A two-dimensional donor in a disc with a magnetic field and a Robin wall: Temple and Lehmann bounds

In effective atomic units, H = ½(−i∇ + A)² − 1/r acts in the 2D continuum region r < 3, with ∂ψ/∂r = −½ψ at r = 3. The vector potential A_φ = 0.25r describes a uniform field B = 0.5. States go as e^(imφ). Enclose E, the second level with m = 0. Levels are counted within that sector.

Bounds, including intermediate ones, are rounded outwards (lower ones down, upper ones up). Gaps and percentages come from the printed numbers.

If E < ρ ≤ E₃, the third level, then (H − E)(H − ρ) ≥ 0. That gives Temple's E ≥ ⟨H⟩ − variance/(ρ − ⟨H⟩) whenever ⟨H⟩ < ρ. Here ½(m/r + A_φ)² = 0.03125r². A polynomial with two nodes whose local energy Hψ/ψ is proved to exceed 1.53 shows that E₃ does too. Rounding down, take ρ = 1.5.

Put r = 3x and write the radial function as f(x). On 0 < x < 1,
  Hf = [−16x f″ − 16f′ − (96 − 81x³)f]/(288x).
The measure is x dx, and f needs f′(1) = −(3/2)f(1). In two dimensions ⟨H²⟩ diverges without the cusp f′(0) = −6f(0), so that is imposed too. The first three basis functions are
  f₁ = 7 − 42x + 27x²,  Hf₁ = 8 − 9x + (63/32)x² − (189/16)x³ + (243/32)x⁴
  f₂ = 9x² − 7x³,  Hf₂ = −2 + ½x + (7/3)x² + (81/32)x⁴ − (63/32)x⁵
  f₃ = 11x³ − 9x⁴,  Hf₃ = −(11/2)x + (13/3)x² + 3x³ + (99/32)x⁵ − (81/32)x⁶
i, j | ⟨fᵢ, fⱼ⟩ | ⟨fᵢ, Hfⱼ⟩ | ⟨Hfᵢ, Hfⱼ⟩
1, 1 | 319/10 | 231/1280 | 632509/143360
1, 2 | −143/20 | −167/1280 | −4648013/3153920
2, 2 | 13/8 | 55/768 | 21415199/42577920
1, 3 | −1693/280 | −775/1792 | −2254619/1576960
2, 3 | 39/28 | 1303/7392 | 13137263/25159680
3, 3 | 49/40 | 3853/13440 | ≈0.649399427

The 2×2 secular equation 1757184ε² − 1749968ε − 10071 = 0 has roots −0.0057220 and 1.0017 (rounded up), so E ≤ 1.0017. Lehmann's vector, which maximizes the Temple bound, is near
  f = f₁ + 3f₂ = 7 − 42x + 54x² − 21x³,
  Hf = 2 − (15/2)x + (287/32)x² − (189/16)x³ + (243/16)x⁴ − (189/32)x⁵,
with ⟨H⟩ = 27/2320 ≈ 0.0116 and variance 0.02645. Subtracting 0.02645/1.488 ≈ 0.0178 gives E ≥ −0.0062.
The 3×3 secular equation ε³ + 0.1005043ε² − 2.987845ε + 0.02521648 ≈ 0 has roots −1.7836, 0.0084423 and 1.6747 (rounded up), so E ≤ 0.0084423. Lehmann's vector is near
  f = 39f₁ + 152f₂ − 36f₃ = 273 − 1638x + 2421x² − 1460x³ + 324x⁴,
  Hf = 8 − 77x + (26443/96)x² − (9099/16)x³ + (21789/32)x⁴ − (3285/8)x⁵ + (729/8)x⁶,
with ⟨H⟩ ≈ 0.00846147 and variance 4.3420e-5. Subtracting 4.3420e-5/1.4915 ≈ 0.00002911 gives E ≥ 0.0084323.

More polynomials close the gap, which is given relative to Δ = E₃ − E ≈ 1.52:
functions | Ritz upper | Temple with Ritz's vector | Lehmann lower | gap/Δ | seconds
2 | 1.1 | −2.9 | −0.1 | 0.79 | 0.003
3 | 0.0084423 | 0.0084161 | 0.0084335 | 5.8e-6 | 0.004
4 | 0.00843612 | 0.00843530 | 0.00843537 | 4.9e-7 | 0.005
5 | 0.00843611 | 0.00843524 | 0.00843538 | 4.8e-7 | 0.007
7 | 0.008436022367 | 0.008436022262 | 0.008436022284 | 5.5e-11 | 0.01

At ρ = 1.5, raising the lower bound from 0.0084335 to 0.008436022284 closes 29% of the 3-function gap.

Local-energy bounds on the same level with ∂ψ/∂r = −σψ at r = 3:
σ | lower | upper
0 | −0.1453 | −0.1452
0.3 | −0.0434 | −0.0433
3 | 0.2505 | 0.2506
∞ (ψ = 0) | 0.3939 | 0.3940
The level crosses zero between σ = 0.3 and 3.